Glauber dynamics of the Ising model with mixed couplings in a field on the checkerboard lattice

Every site of the checkerboard lattice (each site has 4 axial bonds and 2 diagonal bonds) has a spin + or −. A configuration's weight has a factor 5/4 per axial bond with equal spins, 1/2 per diagonal bond with equal spins and 5 per +. At rate 1 each site is redrawn given the rest. Bound the generator's least nonzero decay rate Δ, for all large periodic systems whose sides are multiples of 6 cells.

All bounds and ranges are rounded outwards (lower limits down, upper ones up). The percentage width comes from the printed bounds.

Dobrushin's bound. A one-site difference between two coupled copies heals at rate 1. It spreads to a neighbour no faster than its influence, the total variation by which it changes that neighbour's law. So Δ ≥ 1 − Σ influence. Throughout, outside neighbours are treated as independent, even if shared or adjacent, which only adds cases. A site's law, as one neighbour (the partner) changes, with one row for each value of its odds:
other neighbours | odds +:− without the partner | P(+) if the partner is +, − | influence (decimals rounded up)
axial bond (largest only):
axial +++, diagonal ++ | 625:256 | 3125/4149, 125/189 | 0.0919
axial +++, diagonal +− | 625:64 | 3125/3381, 125/141 | 0.0378
axial ++−, diagonal ++ | 25:16 | 125/189, 5/9 | 20/189
axial ++−, diagonal +− | 25:4 | 125/141, 5/6 | 5/94
axial +−−, diagonal ++ | 1:1 | 5/9, 4/9 | 1/9
axial +−−, diagonal +− | 4:1 | 5/6, 16/21 | 1/14
axial −−−, diagonal ++ | 16:25 | 4/9, 64/189 | 20/189
axial −−−, diagonal +− | 64:25 | 16/21, 256/381 | 80/889
diagonal bond (largest only):
axial ++++, diagonal + | 3125:512 | 3125/4149, 3125/3381 | 0.1711
axial +++−, diagonal + | 125:32 | 125/189, 125/141 | 2000/8883
axial ++−−, diagonal + | 5:2 | 5/9, 5/6 | 5/18
axial ++−−, diagonal − | 10:1 | 5/6, 20/21 | 5/42
axial +−−−, diagonal + | 8:5 | 4/9, 16/21 | 20/63
axial +−−−, diagonal − | 32:5 | 16/21, 64/69 | 80/483
axial −−−−, diagonal + | 128:125 | 64/189, 256/381 | 0.3333
axial −−−−, diagonal − | 512:125 | 256/381, 1024/1149 | 0.2193
With the largest influences rounded up, 1 − (4·1/9 + 2·0.3333) is about −0.11, so it fails.

Pairs. Minus the generator is a sum H of projectors hₓ = 1 − (conditional average over site x), which commute unless adjacent, so H² ≥ H + Σ{h,h′} over bonds. Also {h,h′} ≥ −c(h + h′), with c the two sites' maximal correlation given the rest. The largest distinct values:
bond | their odds without each other | joint weights | c²
axial | 1:1, 1:1 | [[5,4], [4,5]] | 9²/(9·9·9·9) = 1/81
diagonal | 128:125, 128:125 | [[16384,32000], [32000,15625]] | 0.11108
So the largest c on each bond equals the largest influence, and this gains nothing on Dobrushin.

The coefficient of h may depend on the other sites, which h leaves alone. An exact check shows {h,h′} + ah + a′h′ ≥ 0 with these a, listed by the site's odds without its partner, for partner +, −:
diagonal bond: 3125:512 → 0.144, 0.449; 3125:128 → 0.053, 0.182; 125:32 → 0.175, 0.523; 128:125 → 0.224, 0.447; 512:125 → 0.204, 0.385; 125:8 → 0.077, 0.257; 5:2 → 0.203, 0.53; 10:1 → 0.107, 0.347; 8:5 → 0.228, 0.487; 32:5 → 0.14, 0.44
axial bond: 625:256 → 0.136, 0.026; 625:64 → 0.082, −0.005; 625:16 → 0.116, −0.045; 25:16 → 0.151, 0.045; 64:25 → 0.111, 0.045; 256:25 → 0.04, 0.015; 25:4 → 0.079, 0.012; 25:1 → 0.12, −0.042; 1:1 → 0.167, 0.066; 4:1 → 0.085, 0.031; 16:1 → 0.11, −0.03; 16:25 → 0.176, 0.095
Over its bonds, a site's a add up, for example, to 2·0.144 + 4·0.136 = 0.832 amid axial ++++, diagonal ++; 2·0.175 + 0.026 + 3·0.151 = 0.829 amid axial +++−, diagonal ++; 0.523 + 0.077 − 0.005 + 3·0.079 = 0.832 amid axial +++−, diagonal +−; 2·0.203 + 2·0.045 + 2·0.167 = 0.83 amid axial ++−−, diagonal ++; 0.53 + 0.107 + 2·0.012 + 2·0.085 = 0.831 amid axial ++−−, diagonal +−; 2·0.228 + 3·0.066 + 0.176 = 0.83 amid axial +−−−, diagonal ++; 0.487 + 0.14 + 0.111 + 3·0.031 = 0.831 amid axial +−−−, diagonal +−. The largest possible sum is 0.832, so Δ ≥ 0.168.

Clusters. A semidefinite program shares the products in H² among the bonds and the connected sets of k sites, so that each set's Σb{h,h′} + Σah is ≥ 0 for every boundary. Then Δ ≥ 1 − Σa, summed over the sets that contain a site.
k | shapes | boundary cases | Δ ≥ (each a constant) | Δ ≥ (each a depends on the neighbours) | unknowns in the latter | seconds
2 | 2 | 133 | fails (≈ −0.11) | 0.172 | 44 | 0.08
3 | 4 | 2394 | 0.311 | 0.497 | 274 | 5
Without the positive products of non-neighbours, k = 3 gives 0.496.

Upper bound. Δ ≤ ⟨H²⟩/⟨H⟩ for any test function. Take Σεₓuₓ, with u = 1, −1 on +, − and ε having phases in multiples of π/3 whose differences have mean cosine 0 on axial bonds and −1 on diagonal bonds (averaging over the pattern's symmetric images gives every such bond that mean). With dₓ = hₓuₓ, the ratio is 1 + 2Σ_bonds Re(ε*ε′)⟨dd′⟩/Σ_sites |ε|²⟨d²⟩. Each average lies between its extremes over all boundary conditions of a surrounding patch:
patch | ⟨d²⟩ | ⟨dd′⟩ axial | ⟨dd′⟩ diagonal | Δ ≤
10 sites (0.03 s) | 0.449 to 0.846 | −0.077 to −0.0258 | 0.072 to 0.183 | 0.830
14 sites (0.05 s) | 0.509 to 0.792 | −0.0738 to −0.0294 | 0.073 to 0.169 | 0.816
20 sites (1 s) | 0.566 to 0.737 | −0.0655 to −0.0341 | 0.088 to 0.156 | 0.762
Per cell, the last is 1 + (−4·0.088)/(2·0.737). So 0.497 ≤ Δ ≤ 0.762, a width of 35% of the upper bound.